Extinction rate of a population with infection, one-way infection, pair reproduction and triplet annihilation

Each site of an infinite chain is empty (0) or holds a particle (1). Strings of adjacent sites change as follows:
1 → 0 at rate 1
10 → 11 and 01 → 11 at rate 0.5 each
10 → 11 at rate 1.5
110 → 111 and 011 → 111 at rate 0.25 each
111 → 000 at rate 1.5
Bound the gap α above the empty state: the supremum of the rates at which the mean particle number decays exponentially from every finite start.

Bounds are rounded outwards (lower ones down, upper ones up). The percentage width comes from the printed bounds.

Let [w] count the occurrences of a pattern w, with * for any site, and let a prime denote the expected rate of change. Empty sites can be eliminated, as in [10] = [1] − [11]. Then
[1]′ = 1.5[1] − 2[11] − 5[111]
[11]′ = 2.5[1] − 4[11] + 2.5[1*1] − 6[111] + 0.25[1*11] + 0.25[11*1] − 3.5[1111]
[1*1]′ = 3[11] − 2[1*1] − 4.5[111] + 2.5[1**1] − 0.5[1*11] − 2[11*1] − 3[1111] + 0.25[1**11] − 1.75[1*111] + 0.25[11**1] − 1.75[111*1]
[111]′ = 3[11] + 2.5[1*1] − 10[111] + 2.25[1*11] + 0.75[11*1] − 6[1111] + 0.5[11*11] − 3.5[11111]

Lower bounds. These equations need not close. It is enough to find a combination F, at least a multiple of the particle number, with F′ ≤ −γF in every finite configuration; then α ≥ γ.
- F = [1] has F′ = 1.5[1] − 2[11] − 5[111]. On the configurations 1, 11, 101, 111, 1001, 1011, 1101, 1111, −F′/F is −1.50, −0.50, −1.50, 1.50, −1.50, −0.83, −0.83, 2.50. In general −F′ + 1.5F = 2[11] + 5[111] ≥ 0, which does not show decay.
- F = 3[1] − 2[11] = [1] + 2[01] has F′ = −0.5[1] + 2[11] − 5[1*1] − 3[111] − 0.5[1*11] − 0.5[11*1] + 7[1111]. On the configurations 1, 11, 101, 111, 1001, 1011, 1101, 1111, −F′/F is 0.17, −0.25, 1.00, 1.10, 0.17, 0.71, 0.71, 1.00. In general −F′ + 0.25F = 0.25[010] + 6[101] + 0.75[111] + 0.5[0010] + 0.5[0100] + 6[0111] ≥ 0, which does not show decay.
- F = 50[1] − 29[11] − 19[1*1] + 13[111] = 15[1] + 16[01] + 19[001] + 6[011] has F′ = 2.5[1] − 2[11] − 2[1*1] − 120.5[111] − 47.5[1**1] + 31.5[1*11] + 40.5[11*1] + 80.5[1111] − 4.75[1**11] + 33.25[1*111] − 4.75[11**1] + 6.5[11*11] + 33.25[111*1] − 45.5[11111]. On the configurations 1, 11, 101, 111, 1001, 1011, 1101, 1111, −F′/F is −0.05, −0.04, −0.04, 1.38, 0.43, 0.12, 0.03, 1.35. In general −F′ + 0.07F = 0.05[1] + 0.95[01] + 0.92[011] + 0.67[101] + 73[0111] + 47.5[1001] + 16[1011] + 28.5[00111] + 7[01101] + 18[01111] + 4.75[10011] + 4.75[11001] + 3[11011] + 21.5[11100] ≥ 0, which does not show decay.

Upper bounds. Ending the process once its particles span more than 3 sites only speeds the decay. The shapes 1, 11, 101, 111 then have the generator G = [[−3.5,2.5,0,0], [2,−5,0,3], [2,0,−7,2.5], [0,2,1,−7.5]]. The vector f = (6, 5, 3, 2) has −Gf = (8.5, 7, 4, 2) ≤ 1.42f, so α ≤ 1.42. Widths 2, 4, 6, 9, 12 with f optimized give 1.90, 0.938, 0.655, 0.540, 0.508 (the last in 4 s).

An F with F′ ≥ −γF likewise gives α ≤ γ. Linear programs over the patterns up to each length, verified in integers, give:
length | α ≥ | α ≤ | seconds
1 | fails (≈ −1.5) | 5.50 | 0.2
2 | fails (≈ −0.23) | 2.13 | 0.2
3 | fails (≈ −0.045) | 1.51 | 0.2
4 | 0.389 | 1.10 | 0.3
5 | 0.449 | 0.768 | 0.4
6 | 0.475 | 0.644 | 0.8
8 | 0.490 | 0.544 | 11

So 0.490 ≤ α ≤ 0.508, a width of 3.5% of the upper bound. Of the lengths tried, 4 is the first to prove exponential extinction.